A stack of six layers of electrons and holes

Fermions with the Coulomb interaction fill parallel planes, each with density 1/(πr_s²) and a neutralizing background in that plane, with no tunnelling. In Hartree units, we bound the ground-state energy per particle, ε, for d = 0.8, 2 and 5.

Layer | Height z | Charge | r_s | Flavours | Principal masses
1 | 0 | −1 | 4 | 2 | 0.5
2 | d | 1 | 1.5 | 1 | 1
3 | 2d | 1 | 2 | 2 | 5
4 | 4d | −1 | 1.5 | 2 | 0.5
5 | 5d | −1 | 1.5 | 4 | 1
6 | 6d | 1 | 1.5 | 4 | 5, 10

Bounds on ε are rounded outwards (lower ones down, upper ones up). Gaps and the trial's gain come from the printed numbers.

A layer with ν flavours has kinetic energy at least t = 1/(ν m r_s²), and its Fermi sea has the exchange energy −8/(3π√ν r_s), with m the masses' geometric mean and exchange reduced by the ellipse. From above, each layer is independently a sea, a polarized sea or a crystal (a polarized determinant of Gaussians on a triangular lattice). Let x be its share of the particles.

Layer | Share x | t | Exchange | Best state | Kinetic | Potential
1 | 9/301 | 0.06250 | −0.150 | sea | 0.0625 | −0.1501
2 | 64/301 | 0.44444 | −0.566 | sea | 0.4444 | −0.5659
3 | 36/301 | 0.02500 | −0.300 | crystal | 0.0866 | −0.4871
4 | 64/301 | 0.44444 | −0.400 | sea | 0.4444 | −0.4001
5 | 64/301 | 0.11111 | −0.283 | sea | 0.1111 | −0.2829
6 | 64/301 | 0.01571 | −0.281 | crystal | 0.1154 | −0.6495
So Σxt = 0.22082 and ε ≤ −0.217.

From below (Onsager, Lieb–Narnhofer), smear each charge of layer i, and its background, over a ball of radius Rᵢ, and let zᵢⱼ be the layers' distances. By Newton's theorem that can only lower repulsion, and leaves attraction alone if Rᵢ + Rⱼ ≤ zᵢⱼ. The smeared energy is positive, once the self-energies 3x/(5R) are added. A sheet's potential is −2πn|z|, so unsmearing the backgrounds costs xᵢ⟨|zᵢⱼ + h − h′| − zᵢⱼ⟩/r_s,j² for each ordered pair of layers, h and h′ being heights in their balls. Within a layer that's 18xR/(35r_s²). For hollow shells 3/5 and 18/35 become 1/2 and 2/3.

d = 0.8 | 1 | 2 | 3 | 4 | 5 | 6
R | 0.23 | 0.57 | 0.73 | 0.87 | 0.4 | 0.4
R/r_s | 0.058 | 0.38 | 0.37 | 0.58 | 0.27 | 0.27
self-energy | 0.07800 | 0.22382 | 0.09830 | 0.14664 | 0.31894 | 0.31894
own background | 0.00022 | 0.02770 | 0.01123 | 0.04228 | 0.01944 | 0.01944
Opposite charges about touch for 1–2 (0.23 + 0.57 ≤ 0.8), 3–4 (0.73 + 0.87 ≤ 1.6) and 5–6 (0.4 + 0.4 ≤ 0.8). The overlap 4–5 (0.87 + 0.4 > 0.8) costs 0.00098 and 2–3 (0.57 + 0.73 > 0.8) costs 0.00054. So ε ≥ 0.22082 − 1.18464 − 0.12031 − 0.00152, which certifies −1.086.

d = 2 | 1 | 2 | 3 | 4 | 5 | 6
R | 0.75 | 1.25 | 1.94 | 1.6 | 1 | 1
R/r_s | 0.19 | 0.83 | 0.97 | 1.1 | 0.67 | 0.67
self-energy | 0.02392 | 0.10206 | 0.03699 | 0.07973 | 0.12757 | 0.12757
own background | 0.00072 | 0.06075 | 0.02983 | 0.07776 | 0.04860 | 0.04860
Opposite charges about touch for 1–2 (0.75 + 1.25 ≤ 2) and 5–6 (1 + 1 ≤ 2). The overlap 2–3 (1.25 + 1.94 > 2) costs 0.00122 and 4–5 (1.6 + 1 > 2) costs 0.00018. So ε ≥ 0.22082 − 0.49784 − 0.26626 − 0.00140, which certifies −0.545.

d = 5 | 1 | 2 | 3 | 4 | 5 | 6
R | 3.39 | 1.61 | 2.16 | 1.62 | 1.62 | 1.62
R/r_s | 0.85 | 1.1 | 1.1 | 1.1 | 1.1 | 1.1
self-energy | 0.00529 | 0.07924 | 0.03322 | 0.07875 | 0.07875 | 0.07875
own background | 0.00326 | 0.07825 | 0.03321 | 0.07873 | 0.07873 | 0.07873
Opposite charges about touch for 1–2 (3.39 + 1.61 ≤ 5). No two layers' balls overlap. So ε ≥ 0.22082 − 0.35400 − 0.35091, which certifies −0.485.

ε ≥ | d = 0.8 | d = 2 | d = 5
equal shells | −1.139 (R = 0.4) | −0.553 (R = 1) | −0.519 (R = 1.35)
unequal shells | −0.930 | −0.537 | −0.512
unequal balls | −1.086 | −0.545 | −0.485
best gap/0.438, the trial's gain over Σxt | 163% | 73% | 61%